A one-dimensional mixture of two Bose gases and two Fermi gases with contact repulsion

Spinless particles fill an infinite line, with ħ = 1, total density 1 and pair potentials λc δ(x − x′). We bound the ground-state energy per particle, E, at λ = 0.02, 0.1, 0.5 and 10.

Species | Density | Mass | c with A | c with B | c with C | c with D
A (boson) | 0.4 | 1 | 3 | 1 | 0 | 4
B (boson) | 0.1 | 1.25 | 1 | 3 | 1 | 2
C (fermion) | 0.4 | 1 | 0 | 1 | – | 2
D (fermion) | 0.1 | 2 | 4 | 2 | 2 | –

Bounds on E and e(γ) are rounded outwards (lower ones down, upper ones up). Gaps come from the printed numbers.

A Lieb–Liniger gas of density n, inverse mass μ and coupling g has the energy density μn³e(γ)/2, with γ = g/(μn). Here e rises from γ at weak coupling to π²/3, and is enclosed from its integral equation, at the unrounded γ. The lowest state of any symmetry is bosonic, so this is a lower bound for any set of species that share μ and g. Split H into such pieces, where the μ's of those that hold a species add to at most its 1/mass, and the g's of those that hold a pair to at most its λc. The pieces' energies add to a lower bound. Like fermions never meet, so their coupling counts as ∞.

λ | Piece | n | μ | g | γ | e(γ) ≥ | Energy
0.02 | ABD | 0.6 | 0.17 | 0.02 | 0.196 | 0.1617 | 0.00297
0.02 | BCD | 0.6 | 0.0063 | 0.02 | 5.29 | 1.815 | 0.00123
0.02 | AD | 0.5 | 0.29 | 0.04 | 0.276 | 0.2192 | 0.00397
0.02 | CD | 0.5 | 0.0036 | 0.02 | 11.1 | 2.383 | 0.00054
0.02 | B | 0.1 | 0.6237 | 0.02 | 0.321 | 0.2502 | 0.00008
0.02 | C | 0.4 | 0.9901 | ∞ | ∞ | 3.289 | 0.10421
0.02 | D | 0.1 | 0.0301 | ∞ | ∞ | 3.289 | 0.00005
So E ≥ 0.1130. Unused coupling: AD 0.02.
0.1 | ABD | 0.6 | 0.21 | 0.1 | 0.794 | 0.53374 | 0.01211
0.1 | BCD | 0.6 | 0.029 | 0.1 | 5.75 | 1.8834 | 0.00590
0.1 | AD | 0.5 | 0.245 | 0.14 | 1.14 | 0.70716 | 0.01083
0.1 | CD | 0.5 | 0.0155 | 0.1 | 12.9 | 2.4811 | 0.00240
0.1 | A | 0.4 | 0.545 | 0.06 | 0.275 | 0.21882 | 0.00382
0.1 | B | 0.1 | 0.561 | 0.1 | 1.78 | 0.97219 | 0.00027
0.1 | C | 0.4 | 0.9555 | ∞ | ∞ | 3.2898 | 0.10059
0.1 | D | 0.1 | 0.0005 | ∞ | ∞ | 3.2898 | 8×10⁻⁷
So E ≥ 0.1359. Unused coupling: AD 0.16.
0.5 | ABD | 0.6 | 0.27 | 0.5 | 3.09 | 1.374 | 0.0401
0.5 | BCD | 0.6 | 0.1 | 0.5 | 8.33 | 2.177 | 0.0235
0.5 | AD | 0.5 | 0.078 | 0.21 | 5.38 | 1.829 | 0.0089
0.5 | CD | 0.5 | 0.045 | 0.5 | 22.2 | 2.773 | 0.0078
0.5 | A | 0.4 | 0.652 | 0.79 | 3.03 | 1.359 | 0.0284
0.5 | B | 0.1 | 0.43 | 0.5 | 11.6 | 2.414 | 0.0005
0.5 | C | 0.4 | 0.855 | ∞ | ∞ | 3.289 | 0.0900
0.5 | D | 0.1 | 0.007 | ∞ | ∞ | 3.289 | 0.00001
So E ≥ 0.199. Unused coupling: AD 1.29.
10 | ABD | 0.6 | 0.17 | 4.6 | 45.1 | 3.016 | 0.0554
10 | BCD | 0.6 | 0.328 | 10 | 50.8 | 3.045 | 0.1079
10 | AB | 0.5 | 0.3 | 5.4 | 36.0 | 2.953 | 0.0554
10 | A | 0.4 | 0.53 | 20 | 94.3 | 3.154 | 0.0535
10 | B | 0.1 | 0.002 | 10 | 50000 | 3.288 | 3×10⁻⁶
10 | C | 0.4 | 0.672 | ∞ | ∞ | 3.289 | 0.0707
10 | D | 0.1 | 0.002 | ∞ | ∞ | 3.289 | 3×10⁻⁶
So E ≥ 0.342. Unused coupling: AD 35.4, BD 5.4, CD 10.

From above, a group of species shares one Lieb–Liniger wavefunction, with μ averaged over its particles and g over its pairs. Groups that overlap are independent, and add the mean field λc n n′ for each two of their species. Separate domains divide the line; n is then the density inside one, and its energy is weighted by its share.

λ | Group | Domain (share) | n | μ | g | γ | e(γ) ≤ | Energy
0.02 | A | 1 (1) | 0.4 | 1 | 0.06 | 0.150 | 0.1269 | 0.00406
0.02 | B | 1 (1) | 0.1 | 0.8 | 0.06 | 0.750 | 0.5103 | 0.00020
0.02 | C | 1 (1) | 0.4 | 1 | ∞ | ∞ | 3.290 | 0.10528
0.02 | D | 1 (1) | 0.1 | 0.5 | ∞ | ∞ | 3.290 | 0.00082
Mean field adds 0.00680, so E ≤ 0.1172.
0.1 | A | 1 (1) | 0.4 | 1 | 0.3 | 0.750 | 0.5103 | 0.01633
0.1 | B | 1 (1) | 0.1 | 0.8 | 0.3 | 3.75 | 1.532 | 0.00061
0.1 | C | 1 (1) | 0.4 | 1 | ∞ | ∞ | 3.290 | 0.10528
0.1 | D | 1 (1) | 0.1 | 0.5 | ∞ | ∞ | 3.290 | 0.00082
Mean field adds 0.03400, so E ≤ 0.1571.
0.5 | A | 1 (0.85) | 8/17 | 1 | 1.5 | 3.19 | 1.401 | 0.0621
0.5 | B | 1 (0.85) | 2/17 | 0.8 | 1.5 | 15.9 | 2.607 | 0.0014
0.5 | C | 1 (0.85) | 8/17 | 1 | ∞ | ∞ | 3.290 | 0.1457
0.5 | D | 2 (0.15) | 2/3 | 0.5 | ∞ | ∞ | 3.290 | 0.0366
Mean field adds 0.0471, so E ≤ 0.293.
10 | A | 1 (0.75) | 8/15 | 1 | 30 | 56.3 | 3.069 | 0.1746
10 | C | 1 (0.75) | 8/15 | 1 | ∞ | ∞ | 3.290 | 0.1872
10 | B | 2 (0.13) | 10/13 | 0.8 | 30 | 48.8 | 3.037 | 0.0719
10 | D | 3 (0.12) | 5/6 | 0.5 | ∞ | ∞ | 3.290 | 0.0571
So E ≤ 0.491.

Method | λ = 0.02 | λ = 0.1 | λ = 0.5 | λ = 10
E ≥, pieces of one species (0.1 s per λ) | 0.1103 | 0.1230 | 0.156 | 0.207
E ≥, pieces of up to two species (0.09 s) | 0.1124 | 0.1339 | 0.194 | 0.323
E ≥, pieces of up to three species (0.1 s) | 0.1130 | 0.1359 | 0.199 | 0.342
E ≥, pieces of up to four species (0.1 s) | 0.1130 | 0.1359 | 0.199 | 0.342
E ≤, all independent | 0.1172 | 0.1571 | 0.327 | 3.608
E ≤, one group | 1.5298 | 1.5298 | 1.530 | 1.530
E ≤, all apart | 0.2938 | 0.4431 | 0.764 | 1.422
E ≤, best grouping | 0.1172 | 0.1571 | 0.293 | 0.491
best gap/upper bound | 3.6% | 13% | 32% | 30%